Density-matrix conditions for divinyl ketone in the Pariser–Parr–Pople model

The molecule is C₅H₆O, with the SMILES C=CC(=O)C=C. Its six heavy atoms, numbered in that order, have one π orbital each, and the five bonds are 1–2–3–4, 5–6 and 3–5. The Hamiltonian is H = −t Σ hᵢⱼ + Σ εᵢnᵢ + U Σ nᵢ↑nᵢ↓ + Σ Vᵢⱼ(nᵢ − 1)(nⱼ − 1), where hᵢⱼ = Σσ (c†ᵢσ cⱼσ + h.c.) hops along a bond. Here t = 2.4 eV and U = 11.26 eV. The site energy εᵢ is −4 eV on oxygen 4, and 0 elsewhere. The geometry is idealized as flat, with bonds of 1.4 Å and 120° angles; 1–2–3–5 and 2–3–5–6 are trans. The last sum has each pair of atoms once. At r Å apart, Vᵢⱼ is Ohno's form U/√(1 + (Ur/14.4)²) rounded to 0.01 eV, which at the shortest distances gives 7.59 eV at 1.40 Å, 5.25 eV at 2.425 Å and 4.68 eV at 2.80 Å.

We bound E₀, the lowest energy of this finite lattice model with six π electrons and any spin, by minimizing ⟨H⟩ under conditions that every two-electron density matrix obeys. The dual solutions are verified in interval arithmetic.

Bounds are rounded outwards (lower ones down, upper ones up). Gaps, gains and their percentages come from the printed numbers.

The Hückel levels are −5.741, −3.089, −2.400, 0.425, 2.400 and 4.405 eV, so six free electrons close a shell below a gap of 2.825 eV. The best determinant found gives E₀ ≤ −15.7819 eV and a Lanczos vector of spin 0 over 400 determinants gives E₀ ≤ −16.5626 eV, a correlation energy of 0.7807 eV.

Averaged over spin rotations and the symmetry (1↔6, 2↔5), the one- and two-electron density matrices have 204 distinct entries, which fix ⟨H⟩ and are tied by ⟨Σnᵢ⟩ = 6 and ⟨c†c(Σnᵢ − 6)⟩ = 0. Condition D asks for ⟨A†A⟩ ≥ 0 for every combination A of products cc, which gives blocks of 21 singlet and 15 triplet pairs. Alone, it lets all 15 electron pairs take the ground state of two electrons with the one-body terms divided by 5, after the products of charges are expanded. That energy is at least −7.9763 eV for a singlet and −7.9630 eV for a triplet, so E₀ ≥ 83.77 + 15×(−7.9763) = −35.8745 eV. This puts 3.62 electrons in one orbital.

Q does the same for c†c†, and G for c†c less a constant, with 36 charge and 36 spin operators. T1 and T2 ask for ⟨A†A + AA†⟩ ≥ 0 with A made of ccc or of c†cc, in which three-electron terms cancel; T2 has 216 spin-½ and 90 spin-3/2 operators. Symmetry splits the blocks further.

conditions | largest block | seconds | E₀ ≥ | gap/correlation energy
DQ | 13 | 0.09 | −19.092 | 324%
DG | 20 | 0.2 | −16.6523 | 11%
DQG | 20 | 0.2 | −16.6190 | 7.2%
DQG + T1 | 36 | 0.4 | −16.5733 | 1.4%
DQG + T2 terms within a bond | 22 | 0.2 | −16.6190 | 7.2%
DQG + T2 terms on any two atoms | 52 | 0.5 | −16.5925 | 3.8%
DQG + T1 + T2 | 112 | 2.5 | −16.5660 | 0.44%

The optima found violate the missing conditions by these lowest eigenvalues, for A with a unit vector of coefficients over distinct products of spin orbitals.

optimum | Q (singlet, triplet) | G (charge, spin) | T1 (spin ½, 3/2) | T2 (spin ½, 3/2)
D | −1.9, −1.9 | −5.7, −7.2 | −2.0, −2.0 | −7.2, −7.2
DQ | imposed | −1.3, −0.049 | −0.49, −0.31 | −1.3, −0.34
DG | −0.026, −0.0018 | imposed | −0.024, −0.0047 | −0.031, −0.012
DQG | imposed | imposed | −0.0050, −0.0015 | −0.0090, −0.0044
DQG + T1 | imposed | imposed | imposed | −0.00092, −0.00047

A most violated T2 operator at the DQG optimum has 3%, 56% and 41% of its weight on one, two and three atoms. Of the 0.0530 eV that T1 and T2 gain together, T1 alone brings 86% and T2 within bonds 0%. Taking one block out of DQG lowers its unrounded bound (in eV) by 2.435 for G's charge block, 0.095 for G's spin block, 0.031 for Q's singlets, 0.021 for D's singlets, 0.002 for Q's triplets and 0.001 for D's triplets. Some of the uncertified optimal moments compare with the symmetry-averaged trial state's as follows.

moment | DQ | DQG | all five | trial state
⟨n₁⟩ | 0.997 | 0.878 | 0.880 | 0.880
⟨n₂⟩ | 0.984 | 1.041 | 1.043 | 1.043
⟨n₃⟩ | 0.791 | 0.693 | 0.683 | 0.682
⟨n₄⟩ | 1.247 | 1.468 | 1.471 | 1.471
⟨n₁↑n₁↓⟩ | 0.005 | 0.108 | 0.111 | 0.111
⟨n₂↑n₂↓⟩ | 0.020 | 0.201 | 0.206 | 0.207
⟨n₃↑n₃↓⟩ | 0.047 | 0.086 | 0.090 | 0.090
⟨n₄↑n₄↓⟩ | 0.271 | 0.496 | 0.501 | 0.502
⟨h₁₂⟩ | 0.062 | 1.731 | 1.742 | 1.743
⟨h₂₃⟩ | 0.386 | 0.721 | 0.712 | 0.711
⟨h₃₄⟩ | 1.478 | 1.480 | 1.492 | 1.494
⟨S₁·S₂⟩ | −0.011 | −0.434 | −0.432 | −0.433
⟨S₂·S₃⟩ | −0.064 | −0.076 | −0.064 | −0.063
⟨S₃·S₄⟩ | −0.469 | −0.271 | −0.268 | −0.268
natural occupation 2 | 1.028 | 1.930 | 1.935 | 1.936
natural occupation 3 | 1.027 | 1.929 | 1.932 | 1.933
natural occupation 4 | 0.973 | 0.082 | 0.078 | 0.077
natural occupation 5 | 0.972 | 0.061 | 0.059 | 0.058

As the electron number N varies, the first three rungs give these lower bounds.

N | best determinant | trial spin | E₀ ≤ | DQ | DG | DQG | last gap/correlation energy
4 | −10.523 | 1 | −10.767 | −11.483 | −10.946 | −10.886 | 49%
5 | −15.604 | 1/2 | −16.213 | −17.821 | −16.918 | −16.450 | 39%
6 | −15.7819 | 0 | −16.5626 | −19.092 | −16.6523 | −16.6190 | 7.2%
7 | −6.941 | 1/2 | −7.498 | −9.647 | −7.930 | −7.658 | 29%
8 | 8.252 | 0 | 7.785 | 7.007 | 7.322 | 7.718 | 14%